A ferromagnet with one antiferromagnetic bond on a graph of six sites and eight bonds

For spins ½, Dᵢⱼ = 1/4 − Sᵢ·Sⱼ projects a pair on its singlet. Up to which K is the polarized state, of energy 0, a ground state?
  (a) H = D₁₂ + D₁₃ + D₂₃ + D₂₄ + D₃₅ + D₃₆ + D₄₆ − K·D₅₆
  (b) H = D₁₂ + D₁₃ + D₂₃ + D₃₅ + D₃₆ + D₄₆ + D₅₆ − K·D₂₄
  (c) H = D₁₂ + D₁₃ + D₂₃ + D₂₄ + D₃₅ + D₄₆ + D₅₆ − K·D₃₆
  (d) H = 4D₁₂ + D₁₃ + 4D₂₄ + D₃₅ + 2D₃₆ + 4D₄₆ + 4D₅₆ − K·D₂₃

Bounds are rounded outwards (lower ones down, upper ones up).

(a) By the octopus inequality of Caputo, Liggett and Richthammer, a star of positive couplings obeys Σᵢ JᵢDₖᵢ ≥ Σ JᵢJⱼDᵢⱼ/ΣJ, summed over the pairs of its ends, just as a star of conductances equals a mesh. Remove sites 1, 2, 4 and 3 in turn:
  D₁₂ + D₁₃ ≥ (1/2)D₂₃, making (3/2)D₂₃
  (3/2)D₂₃ + D₂₄ ≥ (3/5)D₃₄
  (3/5)D₃₄ + D₄₆ ≥ (3/8)D₃₆, making (11/8)D₃₆
  D₃₅ + (11/8)D₃₆ ≥ (11/19)D₅₆
So H ≥ (11/19 − K)D₅₆, whatever the number of flipped spins.

One flipped spin with amplitudes cᵢ has 2⟨ψ|Dᵢⱼ|ψ⟩ = (cᵢ − cⱼ)². Take the network's voltages, in reverse order: c₅ = 19, c₆ = 0,
  c₃ = (8c₅ + 11c₆)/19 = 8
  c₄ = (5c₆ + 3c₃)/8 = 3
  c₂ = (3c₃ + 2c₄)/5 = 6
  c₁ = (c₂ + c₃)/2 = 7
Then 2⟨ψ|H|ψ⟩ = 1² + 1² + 2² + 3² + 11² + 8² + 3² − 19²K = 209 − 361K. The threshold is exactly K = 11/19 ≈ 0.5789.

Subtracting the mean of c leaves this unchanged, and makes the squared norm 519 − 43²/6 = 1265/6. At K = 1, then, the ground-state energy is at least 11/19 − 1 = −8/19 ≥ −0.4211 and at most (209 − 361)/(2·(1265/6)) = −456/1265 ≤ −0.3604. Numerically (uncertified) it is −0.375.

(b) Remove sites 1, 5, 3 and 6 in turn:
  D₁₂ + D₁₃ ≥ (1/2)D₂₃, making (3/2)D₂₃
  D₃₅ + D₅₆ ≥ (1/2)D₃₆, making (3/2)D₃₆
  (3/2)D₂₃ + (3/2)D₃₆ ≥ (3/4)D₂₆
  (3/4)D₂₆ + D₄₆ ≥ (3/7)D₂₄
So H ≥ (3/7 − K)D₂₄.

The voltages are c₂ = 7, c₄ = 0,
  c₆ = (4c₄ + 3c₂)/7 = 3
  c₃ = (c₂ + c₆)/2 = 5
  c₅ = (c₃ + c₆)/2 = 4
  c₁ = (c₂ + c₃)/2 = 6
Then 2⟨ψ|H|ψ⟩ = 1² + 1² + 2² + 1² + 2² + 3² + 1² − 7²K = 21 − 49K. The threshold is exactly K = 3/7 ≈ 0.4286.

The squared norm becomes 135 − 25²/6 = 185/6. At K = 1, then, the ground-state energy is at least 3/7 − 1 = −4/7 ≥ −0.5715 and at most (21 − 49)/(2·(185/6)) = −84/185 ≤ −0.4540. Numerically it is −0.483.

(c) Remove sites 1, 2, 4 and 5 in turn:
  D₁₂ + D₁₃ ≥ (1/2)D₂₃, making (3/2)D₂₃
  (3/2)D₂₃ + D₂₄ ≥ (3/5)D₃₄
  (3/5)D₃₄ + D₄₆ ≥ (3/8)D₃₆
  D₃₅ + D₅₆ ≥ (1/2)D₃₆, making (7/8)D₃₆
So H ≥ (7/8 − K)D₃₆.

The voltages are c₃ = 8, c₆ = 0,
  c₅ = (c₃ + c₆)/2 = 4
  c₄ = (5c₆ + 3c₃)/8 = 3
  c₂ = (3c₃ + 2c₄)/5 = 6
  c₁ = (c₂ + c₃)/2 = 7
Then 2⟨ψ|H|ψ⟩ = 1² + 1² + 2² + 3² + 4² + 3² + 4² − 8²K = 56 − 64K. The threshold is exactly K = 7/8 = 0.875.

The squared norm becomes 174 − 28²/6 = 130/3. At K = 1, then, the ground-state energy is at least 7/8 − 1 = −1/8 = −0.125 and at most (56 − 64)/(2·(130/3)) = −6/65 ≤ −0.0923. Numerically it is −0.094.

(d) Remove sites 1, 4, 5 and 6 in turn:
  4D₁₂ + D₁₃ ≥ (4/5)D₂₃
  4D₂₄ + 4D₄₆ ≥ 2D₂₆
  D₃₅ + 4D₅₆ ≥ (4/5)D₃₆, making (14/5)D₃₆
  2D₂₆ + (14/5)D₃₆ ≥ (7/6)D₂₃, making (59/30)D₂₃
So H ≥ (59/30 − K)D₂₃.

The voltages are c₂ = 120, c₃ = 0,
  c₆ = (7c₃ + 5c₂)/12 = 50
  c₅ = (c₃ + 4c₆)/5 = 40
  c₄ = (c₂ + c₆)/2 = 85
  c₁ = (4c₂ + c₃)/5 = 96
Then 2⟨ψ|H|ψ⟩ = 4·24² + 96² + 4·35² + 40² + 2·50² + 4·35² + 4·10² − 120²K = 28320 − 14400K. The threshold is exactly K = 59/30 ≈ 1.9667.

The squared norm becomes 34941 − 391²/6 = 56765/6. At K = 2, then, the ground-state energy is at least 59/30 − 2 = −1/30 ≥ −0.0334 and at most (28320 − 28800)/(2·(56765/6)) ≤ −0.0253. Numerically it is −0.0254.